The order of the low levels of BH₂⁵⁺ (isosceles triangle with apex angle 120°, R = 0.6 bohr)

Two electrons move in the continuum around fixed nuclei: H(1) and H(2) are each a distance R from B, at an angle of 120°, where R = 0.6. In atomic units Ĥ = h₁ + h₂ + 1/r₁₂, with h = −∇²/2 − 1/r_H(1) − 5/r_B − 1/r_H(2). Energies omit the nuclear repulsion, 2·5/0.6 + 1/1.039 ≈ 17.629. The point group is C2v, with H(1) at (0, 0.52, −0.21), B at (0, 0, 0.09) and H(2) at (0, −0.52, −0.21). Levels are numbered 1¹A₁, 2¹A₁, … in each sector. How much of their order can be proved?

Bounds are rounded outwards (lower ones down, upper ones up). Gaps come from the printed numbers.

The states of h below −1.24 are counted by the eigenvalues above 1 of its Birman–Schwinger kernel. Expanding that in 1950 Sturmians, with a bound on the rest, shows that eigenvalue number 31 is at most 0.901, so there are only 30: 13×a₁ + 7×b₂ + 7×b₁ + 3×a₂. Gaussian orbitals |i⟩ approximate those, and 3×b₁ + 6×a₁ + 3×b₂ + a₂ more allow for correlation. Bounds on their residuals prove h ≥ Σ eᵢ|i⟩⟨i| − 1.24(1 − P), where P projects on all 43. These are the main ones used below, with their radius about the centre of charge, their mean inverse distance from each kind of centre (which shows where they sit) and their e:

orbital | √⟨r²⟩ | ⟨1/r_H(1)⟩ | ⟨1/r_B⟩ | e
1a₁ | 0.350 | 1.68 | 5.01 | −15.835
1b₂ | 0.832 | 1.68 | 1.55 | −6.079
2a₁ | 0.878 | 1.47 | 1.62 | −5.786
1b₁ | 0.908 | 1.15 | 1.47 | −5.286
3a₁ | 1.1 | 0.95 | 1.45 | −4.917
4a₁ | 1.6 | 0.88 | 0.80 | −2.840
2b₂ | 1.6 | 0.82 | 0.80 | −2.787
1a₂ | 1.6 | 0.76 | 0.76 | −2.709
3b₂ | 2.0 | 0.72 | 0.72 | −2.657
6a₁ | 2.0 | 0.67 | 0.73 | −2.596

Without repulsion a configuration has its bare energy, the sum of its e. A state with an electron outside P is only known to lie above −15.835 − 1.24 = −17.075, a ceiling on every bound from these orbitals. Bazley's projection restores part of the repulsion: by Cauchy–Schwarz, 1/r₁₂ is at least the operator that is (Q r₁₂ Q)⁻¹ on a set Q of configurations and 0 elsewhere, so that replacement lowers every level. Here Q holds all 1849 products, and the true Ĥ in the same space gives upper bounds (19 s). Each gap is relative to the level's distance below the one-electron ion at −15.834.

level | leading configuration (uncertified) | its bare energy | lower | upper | gap
1¹A₁ | (1a₁)² 99% | −15.835 − 15.835 = −31.670 | −28.869 | −28.668 | 1.6%
1³B₂ | 1a₁ 1b₂ 99% | −15.835 − 6.079 = −21.914 | −20.621 | −20.602 | 0.40%
1¹B₂ | 1a₁ 1b₂ 97% | −15.835 − 6.079 = −21.914 | −20.435 | −20.375 | 1.3%
1³A₁ | 1a₁ 2a₁ 97% | −15.835 − 5.786 = −21.621 | −20.407 | −20.389 | 0.40%
2¹A₁ | 1a₁ 2a₁ 96% | −15.835 − 5.786 = −21.621 | −20.188 | −20.121 | 1.6%
1³B₁ | 1a₁ 1b₁ 98% | −15.835 − 5.286 = −21.121 | −19.898 | −19.882 | 0.40%
1¹B₁ | 1a₁ 1b₁ 96% | −15.835 − 5.286 = −21.121 | −19.756 | −19.712 | 1.1%
2³A₁ | 1a₁ 3a₁ 97% | −15.835 − 4.917 = −20.752 | −19.676 | −19.664 | 0.31%
3¹A₁ | 1a₁ 3a₁ 95% | −15.835 − 4.917 = −20.752 | −19.521 | −19.477 | 1.2%
3³A₁ | 1a₁ 4a₁ 91% | −15.835 − 2.840 = −18.675 | −17.955 | −17.934 | 1.0%
4¹A₁ | 1a₁ 4a₁ 95% | −15.835 − 2.840 = −18.675 | −17.942 | −17.915 | 1.3%
2³B₂ | 1a₁ 2b₂ 87% | −15.835 − 2.787 = −18.622 | −17.900 | −17.878 | 1.1%
2¹B₂ | 1a₁ 2b₂ 93% | −15.835 − 2.787 = −18.622 | −17.897 | −17.872 | 1.2%
3³B₂ | 1a₁ 3b₂ 86% | −15.835 − 2.657 = −18.492 | −17.867 | −17.850 | 0.84%
1³A₂ | 1a₁ 1a₂ 96% | −15.835 − 2.709 = −18.544 | −17.849 | −17.828 | 1.1%
1¹A₂ | 1a₁ 1a₂ 96% | −15.835 − 2.709 = −18.544 | −17.846 | −17.824 | 1.1%
3¹B₂ | 1a₁ 3b₂ 89% | −15.835 − 2.657 = −18.492 | −17.828 | −17.794 | 1.7%
4³A₁ | 1a₁ 6a₁ 57% | −15.835 − 2.596 = −18.431 | −17.826 | −17.809 | 0.86%

The same calculation puts every other level at −17.793 or above, so exactly 9·1 + 9·3 = 36 states lie lower, counting each level's spin and spatial degeneracy. The proved order is 1¹A₁ < 1³B₂ < {1¹B₂, 1³A₁} < 2¹A₁ < 1³B₁ < 1¹B₁ < 2³A₁ < 3¹A₁ < {3³A₁, 4¹A₁} < {2³B₂, 2¹B₂} < 3³B₂ < {1³A₂, 1¹A₂, 3¹B₂, 4³A₁}, with chains of overlapping enclosures in braces. Within braces, 1³A₂ lies below 4³A₁. Repulsion puts 3³B₂ below 1¹A₂, although 1a₁ 3b₂ starts 0.052 above 1a₁ 1a₂.

Separate Temple–Lehmann bounds with correlated Gaussians narrow 1¹A₁ to [−28.6768444, −28.6768096], 1³B₂ to [−20.6053375, −20.6052452] and 1³A₁ to [−20.393380, −20.392428].

Where one configuration makes up at least half of both a triplet and a singlet of the same symmetry, the best of these enclosures test Hund's rule. The means are those of the pure configuration in each spin:

configuration | levels | ⟨r₁₂⟩ | ⟨1/r₁₂⟩ | singlet − triplet | lower level
1a₁ 1b₂ | 1³B₂, 1¹B₂ | 0.875, 0.792 | 1.35, 1.65 | [0.1702452, 0.2303375] | triplet
1a₁ 2a₁ | 1³A₁, 2¹A₁ | 0.924, 0.860 | 1.28, 1.61 | [0.204428, 0.272380] | triplet
1a₁ 1b₁ | 1³B₁, 1¹B₁ | 0.925, 0.858 | 1.29, 1.53 | [0.126, 0.186] | triplet
1a₁ 3a₁ | 2³A₁, 3¹A₁ | 1.05, 1.02 | 1.12, 1.38 | [0.143, 0.199] | triplet
1a₁ 4a₁ | 3³A₁, 4¹A₁ | 1.51, 1.51 | 0.787, 0.805 | [−0.008, 0.040] | undecided
1a₁ 2b₂ | 2³B₂, 2¹B₂ | 1.50, 1.49 | 0.789, 0.802 | [−0.019, 0.028] | undecided
1a₁ 3b₂ | 3³B₂, 3¹B₂ | 1.90, 1.88 | 0.665, 0.733 | [0.022, 0.073] | triplet
1a₁ 1a₂ | 1³A₂, 1¹A₂ | 1.55, 1.55 | 0.756, 0.765 | [−0.018, 0.025] | undecided